A sum of squares for the transverse-field Ising model on an infinite chain with bonds up to third neighbours

Each site has a spin ½ with Pauli matrices X, Y, Z, and a string is a product of these. H is the sum of h over all shifts of the site numbers. Enclose the ground-state energy per site, e₀, for
  (a) h = Z₁Z₂ + Z₁Z₃ + Z₁Z₄ − 5X₁
  (b) h = Z₁Z₂ + 3Z₁Z₃ − Z₁Z₄ − X₁
  (c) h = 2Z₁Z₂ + 2Z₁Z₃ + 4Z₁Z₄ − X₁

Bounds are rounded outwards (lower ones down, upper ones up). Unless stated otherwise, percentages come from the rounded numbers as printed.

(a) Giving each term its own lowest eigenvalue, e₀ ≥ −8. The aim is to write the energy as a constant plus squares A†A, whose means cannot be negative. H is unchanged by shifts. Average the ground state over them, and write ≃ between operators that then have equal means. In A†A, two strings with real coefficients leave a cross term only if they commute, and a relative factor i reverses that. Take
  A₁ = 3Z₁ + 2Z₂ + 2Z₃ + 10Z₄ − 10iY₄
    A₁†A₁ = 217 + 12Z₁Z₂ + 12Z₁Z₃ + 60Z₁Z₄ + 8Z₂Z₃ + 40Z₂Z₄ + 40Z₃Z₄ − 200X₄ ≃ 217 + 60Z₁Z₂ + 52Z₁Z₃ + 60Z₁Z₄ − 200X₁
Let W = A₁†A₁, and compare it with the energy term by term:
operator | coefficient in W | in 60h
Z₁Z₂ | 60 | 60
Z₁Z₃ | 52 | 60
Z₁Z₄ | 60 | 60
X₁ | −200 | −300
1 | 217 | 0
So 60h ≃ W − 217 + 8Z₁Z₃ − 100X₁. As ⟨W⟩ ≥ 0 and no string's mean exceeds 1 in size, e₀ ≥ (−217 − 8 − 100)/60 = −65/12 ≥ −5.4167.

For an upper bound, take the state with X₁ = X₂ = 1, repeated every two sites. Only products of the fixed strings have nonzero means, so ⟨Z₁Z₂⟩ = ⟨Z₁Z₃⟩ = ⟨Z₁Z₄⟩ = ⟨Z₂Z₃⟩ = ⟨Z₂Z₄⟩ = ⟨Z₂Z₅⟩ = 0. The terms of h and of its shift by 1 give e₀ ≤ [−5 − 5]/2 = −5.

Hence −5.4167 ≤ e₀ ≤ −5, a gap of 8.3% of the trial energy's depth below the spectrum's mean (at 0). A ring of 12 sites gives −5.119 (uncertified).

(b) Term by term, e₀ ≥ −6. Average as before. Take
  A₁ = 1 − Z₁Z₄ + Z₄Z₅ − Z₁Z₅
    A₁² = 4 − 4Z₁Z₄ + 4Z₄Z₅ − 4Z₁Z₅ ≃ 4 − 4Z₁Z₄ + 4Z₁Z₂ − 4Z₁Z₅
  A₂ = 3 + 8Z₁Z₃ + 2Z₃Z₅ − 4iZ₁Y₃ + iY₃Z₅ + 6Z₁Z₅
    A₂†A₂ = 130 + 72Z₁Z₃ + 108Z₃Z₅ + 60Z₁Z₅ − 60X₃ ≃ 130 + 180Z₁Z₃ + 60Z₁Z₅ − 60X₁
Let W = 15A₁² + A₂†A₂:
operator | in W | in 60h
Z₁Z₂ | 15·4 = 60 | 60
Z₁Z₃ | 180 | 180
Z₁Z₄ | 15·(−4) = −60 | −60
X₁ | −60 | −60
Z₁Z₅ | 15·(−4) + 60 = 0 | 0
1 | 15·4 + 130 = 190 | 0
So 60h ≃ W − 190. As ⟨W⟩ ≥ 0, e₀ ≥ −19/6 ≥ −3.1667.

For an upper bound, take the uniform mixture with Z₁Z₃ = Z₂Z₄ = −1, repeated every two sites. Then ⟨Z₁Z₂⟩ = ⟨Z₁Z₄⟩ = ⟨X₁⟩ = ⟨Z₂Z₃⟩ = ⟨Z₂Z₅⟩ = ⟨X₂⟩ = 0. The terms of h and of its shift by 1 give e₀ ≤ [3·(−1) + 3·(−1)]/2 = −3.

Hence −3.1667 ≤ e₀ ≤ −3, a gap of 5.6% of the trial energy's depth below the spectrum's mean (at 0). A ring of 12 sites gives −3.084. Of the unrounded lower bound's slack in that ring, in shares rounded to add up, the squares in turn hold 36%, 64%.

(c) Term by term, e₀ ≥ −9. Average as before. Take
  A₁ = 6 + 3Z₁Z₂ + 6Z₁Z₄ + Z₂Z₄ + X₄ − 3iZ₁Y₄
    A₁†A₁ = 92 + 48Z₁Z₂ + 84Z₁Z₄ + 48Z₂Z₄ − 24X₄ ≃ 92 + 48Z₁Z₂ + 84Z₁Z₄ + 48Z₁Z₃ − 24X₁
Let W = A₁†A₁:
operator | in W | in 24h
Z₁Z₂ | 48 | 48
Z₁Z₃ | 48 | 48
Z₁Z₄ | 84 | 96
X₁ | −24 | −24
1 | 92 | 0
So 24h ≃ W − 92 + 12Z₁Z₄. Thus e₀ ≥ (−92 − 12)/24 = −13/3 ≥ −4.3334.

For an upper bound, take the uniform mixture with Z₁Z₄ = Z₂Z₅ = −1, repeated every two sites. Then ⟨Z₁Z₂⟩ = ⟨Z₁Z₃⟩ = ⟨X₁⟩ = ⟨Z₂Z₃⟩ = ⟨Z₂Z₄⟩ = ⟨X₂⟩ = 0. The terms of h and of its shift by 1 give e₀ ≤ [4·(−1) + 4·(−1)]/2 = −4.

Hence −4.3334 ≤ e₀ ≤ −4, a gap of 8.3% of the trial energy's depth below the spectrum's mean (at 0). A ring of 12 sites gives −4.064.